H₆⁵⁺ as an even chain of six: a lower bound from the local energy of a combination of Slater functions

An electron moves around these fixed nuclei, with positions (x, y, z) in bohr:
  1: charge 1 at (0, 0, −2.5)
  2: charge 1 at (0, 0, −1.5)
  3: charge 1 at (0, 0, −0.5)
  4: charge 1 at (0, 0, 0.5)
  5: charge 1 at (0, 0, 1.5)
  6: charge 1 at (0, 0, 2.5)
E is the ground-state energy. In atomic units, without the constant repulsion between the nuclei, H = −∇²/2 + V, where V is the sum over the nuclei of −(charge)/(distance from the nucleus). Write Δ for ∇².
A variational calculation with many Gaussians gives E ≈ −3.7272 (computed). The task is to prove a lower bound without a basis set.

Terms that are alike share a coefficient, and are written as sums:
  Σ is over all the nuclei
  Σ_A is over nuclei 1 and 6
  Σ_B is over nuclei 2 and 5
  Σ_C is over nuclei 3 and 4
  Σ_K is over the pairs (1, 2) and (6, 5), 1.0 apart
  Σ_L is over the pairs (2, 3) and (5, 4), 1.0 apart
  Σ_M is over the pair (3, 4), 1.0 apart
Inside a sum, a is the electron's distance from the first nucleus and b from the second. So |∇a| = 1 and Δa = 2/a, and c = ∇a·∇b is the cosine of the angle between the directions to the two nuclei. Also r² = x² + y² + z².

For a positive function P, which may have cusps but no kink across a surface, the local energy of φ = P is
  W = Hφ/φ = V − ΔP/(2P).
For any state ψ, integration by parts gives ⟨ψ|H − W|ψ⟩ = ∫|∇ψ − ψ∇φ/φ|²/2 ≥ 0, so E ≥ inf W (Barta's inequality). If P is a linear combination of fixed functions, W ≥ a given bound is one linear constraint on the coefficients for each point, so the best bound comes from linear programs, and needs no integrals. Only a few constraints are active. Adding a multiple of f to P changes W at the rate ((V − W)f − Δf/2)/P. The sum of these rates, weighted by the active constraints' Lagrange multipliers, is the rate at which the best bound starts to change, so it gives the coefficient's sign. The exception is an f that outgrows P far away, as a negative coefficient would then make P negative. Limits are for ε → 0⁺. Where W diverges, the constraint is that its leading coefficient is not negative, and the rates are those of that coefficient. The rates use the printed coefficients. Multipliers and optimized values are only computed. The multipliers add up to 1, apart from those where W diverges, and negligible ones are left out. “Proved” means that P > 0 and W ≥ the bound were verified for all configurations by interval arithmetic on boxes, with 1/r as a coordinate far away, and with each pole bounded through its coefficient. Proved bounds are rounded down, and the gaps and their percentages come from the bounds and E as printed.

Far away, W tends to −k²/2 if P falls off as exp(−kr), so the bound can only approach E if k ≤ √(−2E) ≈ 2.73. Start with equal orbitals on all the nuclei, P = Σ(exp(−2.5a)). At a nucleus, W has a pole with coefficient 2.5/P minus the charge. For one nucleus of each kind:
  nucleus 1: P ≈ 1.089, coefficient 1.296
  nucleus 2: P ≈ 1.172, coefficient 1.133
  nucleus 3: P ≈ 1.178, coefficient 1.122
No pole is negative, and E ≥ −4.72 is proved, which leaves a gap of 0.99 to the computed E. W is lowest at (0.7, 0, 0), 0.86 from nuclei 3 and 4, which is constraint (1).

Each new term comes from a scan of simple ones, with exponents and constants sized from the variational calculation. Every candidate in turn is added, with all the coefficients roughly optimized, and is set aside if that fails or makes them very large. One of the rest is picked by how close its bound comes to the computed E, with a penalty for a long formula. The other candidates shown are sampled afterwards, favouring those that gain, but leaving out any that beat it or nearly tie. Pairs of the candidates shown are tried too, though some may be skipped. A pair is kept only if it looks clearly better than those tried that include the term picked and have no tiny coefficient. These tries are reported only when they are adopted.

Round 1. About 100 candidates are tried for a term βf, including these:
  f = Σ_L((a² − b²) exp(−4a)), Δf = Σ_L((−24a + 8b²/a + 16a² − 16b² + 16bc) exp(−4a)).
  f = Σ_M((a − b)² exp(−1.25a − 1.25b)), Δf = Σ_M((4(a − b)/a − 2.5(a − b)²/a − 4(a − b)/b − 2.5(a − b)²/b + 4(1 − c) + 3.125(1 + c)(a − b)²) exp(−1.25a − 1.25b)).
  f = Σ_C(a exp(−2.5a)), Δf = Σ_C((2/a − 10 + 6.25a) exp(−2.5a)). It outgrows P far away, so β ≥ 0.
  f = Σ_C(exp(−4a)), Δf = Σ_C((16 − 8/a) exp(−4a)).
  f = Σ_M(ab exp(−2a − 2b)), Δf = Σ_M((2a/b + 2b/a − 8a − 8b + 2c + 8ab − 4ac − 4bc + 8abc) exp(−2a − 2b)).
  f = Σ_K((a + b) exp(−1.25a − 1.25b)), Δf = Σ_K((2/a − 2.5(a + b)/a + 2/b − 2.5(a + b)/b − 5(1 + c) + 3.125(1 + c)(a + b)) exp(−1.25a − 1.25b)). It outgrows P far away, so β ≥ 0.
With all the coefficients optimized again:
  f | rate at (1) | best β | bound
  Σ_L((a² − b²) exp(−4a)) | −0.031 | no gain (meaning under about 1% of what is left to gain)
  Σ_M((a − b)² exp(−1.25a − 1.25b)) | −0.59 | −0.19 | −4.62
  Σ_C(a exp(−2.5a)) | 1.3 | 1.2 | −4.25
  Σ_C(exp(−4a)) | −0.70 | −0.44 | −4.44
  Σ_M(ab exp(−2a − 2b)) | 0.25 | 4.8 | −4.54
  Σ_K((a + b) exp(−1.25a − 1.25b)) | −0.082 | no gain
Keep Σ_C(a exp(−2.5a)), so that P = Σ(exp(−2.5a)) + β Σ_C(a exp(−2.5a)).
With β = 1.2, E ≥ −4.25 is proved, which leaves a gap of 0.52.
At the optimum, the active constraints are:
  (1) (0, 0, 1.02), 0.48 from nucleus 5: multiplier 1
  (2) (ε, 0, 0.5), on nucleus 4: the coefficient of 1/ε in W, multiplier 0.1

Round 2. About 100 candidates are tried for a term γf, including these:
  f = Σ_B(a² exp(−4a)), Δf = Σ_B((6 − 24a + 16a²) exp(−4a)).
  f = Σ_B(a² exp(−6a)), Δf = Σ_B((6 − 36a + 36a²) exp(−6a)).
  f = Σ_L((a + b) exp(−1.25a − 1.25b)), Δf = Σ_L((2/a − 2.5(a + b)/a + 2/b − 2.5(a + b)/b − 5(1 + c) + 3.125(1 + c)(a + b)) exp(−1.25a − 1.25b)).
  f = Σ_B(exp(−4a)), Δf = Σ_B((16 − 8/a) exp(−4a)).
With all the coefficients optimized again:
  f | rates at (1), (2) | weighted sum | best γ | bound
  Σ_B(a² exp(−4a)) | 0.088, −0.016 | 0.086 | 1.4 | −4.14
  Σ_B(a² exp(−6a)) | 0.073, −0.0020 | 0.073 | 0.33 | −4.22
  Σ_L((a + b) exp(−1.25a − 1.25b)) | −0.35, −0.23 | −0.37 | −0.029 | −4.24
  Σ_B(exp(−4a)) | −0.25, −0.015 | −0.25 | −0.40 | −4.16
Keep Σ_B(a² exp(−4a)), so that P = Σ(exp(−2.5a)) + β Σ_C(a exp(−2.5a)) + γ Σ_B(a² exp(−4a)).
With γ = 1.4 and β = 1.19, E ≥ −4.14 is proved, which leaves a gap of 0.41.
At the optimum, the active constraints are:
  (1) (0, 0, 0), 0.50 from nuclei 3 and 4: multiplier 0.64
  (2) (0, 0, 1), 0.50 from nuclei 4 and 5: multiplier 0.36
  (3) (ε, 0, 0.5), on nucleus 4: the coefficient of 1/ε in W, multiplier 0.22

Round 3. So far k = 2.5. Try other values in P = Σ(exp(−ka)) + β Σ_C(a exp(−ka)) + γ Σ_B(a² exp(−4a)), optimizing the coefficients for each:
  k = 1.9: −4.47
  k = 2.1: −4.35
  k = 2.3: −4.24
  k = 2.5: −4.14
  k = 2.7: −4.37
So k stays at 2.5.

Round 4. About 100 candidates are tried for a term δf, including these:
  f = Σ_K(exp(−2.5a − 1.25b)), Δf = Σ_K((−5/a − 2.5/b + 1.5625(5 + 4c)) exp(−2.5a − 1.25b)).
  f = Σ_L(a² exp(−2.5b)), Δf = Σ_L((6 − 5a²/b + 6.25a² − 10ac) exp(−2.5b)). It outgrows P far away, so δ ≥ 0.
  f = exp(−4√(1 + r²)), Δf = (16r²/(1 + r²) + 4r²/((1 + r²)√(1 + r²)) − 12/√(1 + r²)) exp(−4√(1 + r²)).
  f = Σ_C(a² exp(−6a)), Δf = Σ_C((6 − 36a + 36a²) exp(−6a)).
  f = Σ_K((a² − b²) exp(−4a)), Δf = Σ_K((−24a + 8b²/a + 16a² − 16b² + 16bc) exp(−4a)).
With all the coefficients optimized again:
  f | rates at (1), (2), (3) | weighted sum | best δ | bound
  Σ_K(exp(−2.5a − 1.25b)) | −0.0043, −0.068, −0.0015 | −0.028 | −0.23 | −4.13
  Σ_L(a² exp(−2.5b)) | 2.5, −2.1, 0.89 | 1.0 | 0.044 | −4.09
  exp(−4√(1 + r²)) | 0.075, −0.0093, −0.0088 | 0.043 | 1.8 | −4.06
  Σ_C(a² exp(−6a)) | 0.10, 0.055, −0.0019 | 0.083 | 1.3 | −4.05
  Σ_K((a² − b²) exp(−4a)) | −0.0024, −0.018, −0.00080 | −0.0082 | no gain
Keep Σ_C(a² exp(−6a)), so that P = Σ(exp(−2.5a)) + β Σ_C(a exp(−2.5a)) + γ Σ_B(a² exp(−4a)) + δ Σ_C(a² exp(−6a)).
With δ = 1.3, γ = 2 and β = 1.1, E ≥ −4.06 is proved, which leaves a gap of 0.33.

So far, P = Σ(exp(−2.5a)) + 1.1 Σ_C(a exp(−2.5a)) + 2 Σ_B(a² exp(−4a)) + 1.3 Σ_C(a² exp(−6a))
gives E ≥ −4.06. The gap is 8.9% of the binding energy, −E.

The search went further. Those steps are left out, as each gained little or was not proved, but they did lead to a better bound. The best one proved is E ≥ −4.01, which leaves a gap of 0.28, and comes from
  P = Σ(exp(−2.5a)) + 1.1 Σ_C(a exp(−2.5a)) + 1.6 Σ_B(a² exp(−4a)) + 1.6 Σ_C(a² exp(−6a)) − 2.2 Σ_A(exp(−2.5a)/(3 + a)).